Anisotropic intensity-dependent Rabi model: lowest level of a sector

A doublet (σz = ±1, σ₊ = σ₋† = |↑⟩⟨↓|) couples to an untruncated oscillator a. In units of a's quantum,
H = a†a + σz + 0.25(a√(a†a)σ₊ + √(a†a)a†σ₋) + 0.1(√(a†a)a†σ₊ + a√(a†a)σ₋).
Enclose the lowest energy E among the states that H connects to |0,↓⟩ (no quanta).

Bounds are rounded outwards (lower ones down, upper ones up). Gaps, misses and percentage errors come from the printed numbers.

a√(a†a)σ₊ annihilates |0,↓⟩, and √(a†a)a†σ₊ and √(a†a)a†σ₋ alternately generate |0,↓⟩, |1,↑⟩, |2,↓⟩, |3,↑⟩, |4,↓⟩, …. In this chain d(n) = ⟨n|H|n⟩ and β(n) = ⟨n−1|H|n⟩², counting sites from 0.
|2j,↓⟩: d(2j) = 2j − 1, β(2j) = 0.0625(2j)².
|2j+1,↑⟩: d(2j+1) = (2j+1) + 1 = 2j + 2, β(2j+1) = 0.01(2j+1)².
Thus d = −1, 2, 1, 4, 3, 6, 5, 8, … and β = 0, 0.01, 0.25, 0.09, 1, 0.25, 2.25, 0.49, ….

For any weight q > 0, a link can lower the energy by at most qψ(n)² + (β/q)ψ(n−1)², by a completed square. So H ≥ diag R, with R(n) = d(n) − q(n) − β(n+1)/q(n+1) and q(0) = 0. The weights q(2j) = 0.5(2j) and q(2j+1) = 0.8(2j+1) give
R(2j) = 2j − 1 − 0.5(2j) − 0.0125(2j+1) = 0.975j − 1.0125,
R(2j+1) = 2j + 2 − 0.8(2j+1) − 0.125(2j+2) = 0.15j + 0.95.
So R = −1.0125, 0.95, −0.0375, 1.1, 0.9375, … and E ≥ R(0) = −1.0125.

Now keep sites 0 to 3 exact. For the tail, q(2j) = 0.625(2j) and q(2j+1) = 0.625(2j+1) give
R(2j) = 2j − 1 − 0.625(2j) − 0.016(2j+1) = 0.718j − 1.016,
R(2j+1) = 2j + 2 − 0.625(2j+1) − 0.1(2j+2) = 0.55j + 1.175.
Beyond site 3, R(n) ≥ R(4) = 0.42 ≥ x = −1.0036, so there the pivots of H − x, eliminated inwards by p(n) = d(n) − x − β(n+1)/p(n+1), are at least q(n). From q(4) = 2.5, rounding down:
p(3): 5.0036 − 1/2.5 → 4.6036
p(2): 2.0036 − 0.09/4.6036 → 1.984
p(1): 3.0036 − 0.25/1.984 → 2.8775
p(0): 0.0036 − 0.01/2.8775 → 0.0001
All are positive, so E ≥ −1.0036. The state ψ = (100, −3, 1) has Σψ² = 10010 and Σdψ² = −10000 + 18 + 1 = −9981, and the links subtract 2(300√0.01 + 3√0.25) ≥ 63, so ⟨H⟩ ≤ (−9981 − 63)/10010 ≤ −1.0033.

The coupling lowers the level by S = d(0) − E ≈ 0.00348. Each row is a separate certificate, whose pivots keep more digits than the worked ones.
last site kept | lower (pivots) | upper (chain cut there) | gap/S | time
1 | −1.00357 | −1.00332 | 0.072 | 4 ms
2 | −1.0034775 | −1.0034738 | 0.0011 | 3 ms
3 | −1.00347529 | −1.00347516 | 3.7e-5 | 3 ms
4 | −1.0034752386 | −1.0034752369 | 4.9e-7 | 3 ms

The bound −1.0125 misses by 259% of S, of which 27% is ⟨R⟩ − R(0) and 73% the dropped squares. Uncertified, ⟨a†a⟩ ≈ 0.00136 and ⟨σz⟩ ≈ −0.998.

Second-order perturbation theory about site 0 gives −1 − 0.01/3 ≈ −1.0033333, which is too high by 4.1% of S. Fourth order adds (0.01/3²)(0.01/3 − 0.25/2) ≈ −0.0001352, and the sum, −1.0034685, is too high by 0.19% of S. Without the odd links (rotating-wave approximation) the lowest level is the unpaired |0,↓⟩, at −1, which is too high by 100% of S.

With the couplings scaled by λ, new round weights, and the miss and S taken from each row's upper bound:
λ | bound from the least R | E | its miss/S
0.25 | −1.001000 | [−1.000209, −1.000208] | 381%
0.5 | −1.003125 | [−1.000842, −1.000841] | 272%
1.5 | −1.03000 | [−1.00827, −1.00826] | 263%
2 | −1.0625 | [−1.0161, −1.0160] | 291%